Casimir bounds for Cu₁₄ as a 14-site fragment of the simple cubic lattice

All 14 sites are Cu²⁺ (s = 1/2). H = Σ J Sᵢ·Sⱼ over 19 bonds (model values, cm⁻¹):
J = 30 on 1–3, 1–8, 2–5, 2–9, 3–4, 3–6, 3–10, 4–5, 4–11, 5–7, 5–12, 6–13, 7–14, 8–10, 9–12, 10–11, 10–13, 11–12, 12–14
Bound E₀, the lowest of its 16,384 energies, by splitting H into solvable pieces.

Bounds are rounded outwards (lower ones down, upper ones up). Gaps, the slack and its shares come from the printed numbers.

If H is a sum of pieces, E₀ is at least the sum of their lowest eigenvalues. S(A) sums the spins on the sites A, so S(A)² = Σ s(s+1) + 2Σ Sᵢ·Sⱼ. Two such spins of sizes a and b, coupled to c (written a ⊗ b → c), have S(A)·S(B) = [c(c+1) − a(a+1) − b(b+1)]/2. Images are under the 16 symmetries generated by (2 7)(9 14), (1 2)(3 5)(6 7)(8 9)(10 12)(13 14) and (1 8)(2 9)(3 10)(4 11)(5 12)(6 13)(7 14).

Minimizing each bond, E₀ ≥ −19×30×(1/2)×(1/2 + 1) = −427.5. That would need S₃·S(1,4,6,10) = −4×0.75 = −3, below its minimum −1.5.

A star is a site with some of its neighbours. A linear program shares the couplings among stars:
  15 S₃·S(1,4,6,10) ≥ −15×(1/2)×(2 + 1) = −22.5; likewise S₅·S(2,4,7,12), S₁₀·S(3,8,11,13) and S₁₂·S(5,9,11,14)
  15 S₄·S(3,5,11) ≥ −15×(1/2)×(3/2 + 1) = −18.75; likewise S₁₁·S(4,10,12)
  15 S₁·S(3,8) ≥ −15×(1/2)×(1 + 1) = −15 [8 images]
Pairs in several pieces get their full J: 2×15 = 30 on 1–3, 1–8, 3–4, 3–10, 4–11 (and pairs equivalent by symmetry). So E₀ ≥ −4×22.5 − 2×18.75 − 8×15 = −247.5. Bicliques such as S(1,10)·S(3,8) gain nothing.

Any state's mean energy bounds E₀ from above. A collinear state with 3, 5, 8, 9, 11, 13, 14 down satisfies every bond and gives −19×7.5 = −142.5. In a coupled state Sᵢ acts as gᵢS(A) (projection theorem), with g = 1 at first. Joining A to B adds the energy K times the product S(A)·S(B), where K = Σ J gᵢgⱼ over the bonds between them:
  Align S(3,8) to 1: g = 1/2.
  Align S(4,10) to 1: g = 1/2.
  Align S(5,9) to 1: g = 1/2.
  Align S(7,12) to 1: g = 1/2.
  S(4,10) with S₁₁, 1 ⊗ 1/2 → 1/2: product (0.75 − 2 − 0.75)/2 = −1, K = 2×30×(1/2) = 30, energy −30; g scales by (2 − 1)/0.75 = 4/3 and −1/3.
  S(7,12) with S₁₄, 1 ⊗ 1/2 → 1/2: product (0.75 − 2 − 0.75)/2 = −1, K = 2×30×(1/2) = 30, energy −30; g scales by (2 − 1)/0.75 = 4/3 and −1/3.
  S₂ with S(7,12,14), 1/2 ⊗ 1/2 → 1: product (2 − 0.75 − 0.75)/2 = 0.25, K = 0, energy 0; g scales by 1/2 and 1/2.
  S₁ with S(3,8), 1/2 ⊗ 1 → 1/2: product (0.75 − 0.75 − 2)/2 = −1, K = 2×30×(1/2) = 30, energy −30; g scales by (0.75 − 1)/0.75 = −1/3 and 4/3.
  S(1,3,8) with S₁₃, 1/2 ⊗ 1/2 → 1: product (2 − 0.75 − 0.75)/2 = 0.25, K = 0, energy 0; g scales by 1/2 and 1/2.
  S(1,3,8,13) with S₆, 1 ⊗ 1/2 → 1/2: product (0.75 − 2 − 0.75)/2 = −1, K = 30×(1/3) + 30×(1/2) = 25, energy −25; g scales by (2 − 1)/0.75 = 4/3 and −1/3.
  S(2,7,12,14) with S(5,9), 1 ⊗ 1 → 0: product (0 − 2 − 2)/2 = −2, K = 2×30×(1/2)×(1/2) + 3×30×(1/3)×(1/2) = 30, energy −60.
  S(1,3,6,8,13) with S(4,10,11), 1/2 ⊗ 1/2 → 0: product (0 − 0.75 − 0.75)/2 = −0.75, K = 3×30×(4/9)×(2/3) + 30×(2/3)×(2/3) = 40, energy −30.
So E₀ ≤ −4×30 − 25 − 60 = −205, with S = 0.

method | certified E₀ | relative gap to −228.71
19 bonds | ≥ −427.50 | 87%
+ 60 stars | ≥ −247.50 | 8.2%
+ 6 bicliques | ≥ −247.50 | 8.2%
+ mixtures of S(A)², S(B)², S(A)·S(B) on pairs, ≤ 6 connected sites, stars or bicliques (<0.1 s) | ≥ −247.50 | 8.2%
SDP, ⟨O†O⟩ ≥ 0 for O linear in the spins (17 moments, <0.1 s) | ≥ −427.51 | 87%
SDP, O quadratic (335 moments, 0.3 s) | ≥ −229.49 | 0.34%
collinear | ≤ −142.50 | 38%
coupled | ≤ −205.00 | 10%
diagonalization (blocks ≤ 1001, 0.7 s) | −228.72 to −228.71 | 0

Uncertified ⟨Sᵢ·Sⱼ⟩, averaged over images, in the ground state (coupled state in brackets): −0.352 (−0.382) on 1–3, −0.585 (−0.500) on 1–8, −0.301 (−0.181) on 3–4, −0.378 (−0.278) on 3–10, −0.504 (−0.500) on 4–11. The last split's slack, −228.71 + 247.5 = 18.79, divides among its pieces by how far their means in that state (from unrounded correlations) exceed their minima:
piece | mean | minimum | share with images
15 S₁·S(3,8) | −14.06 | −15 | 40%
15 S₃·S(1,4,6,10) | −20.76 | −22.5 | 37%
15 S₄·S(3,5,11) | −16.6 | −18.75 | 23%

Diagonalization finds S = 0 for the ground state. It puts other total spins, led by 1, above −210.49, so at least 18.22 cm⁻¹ higher.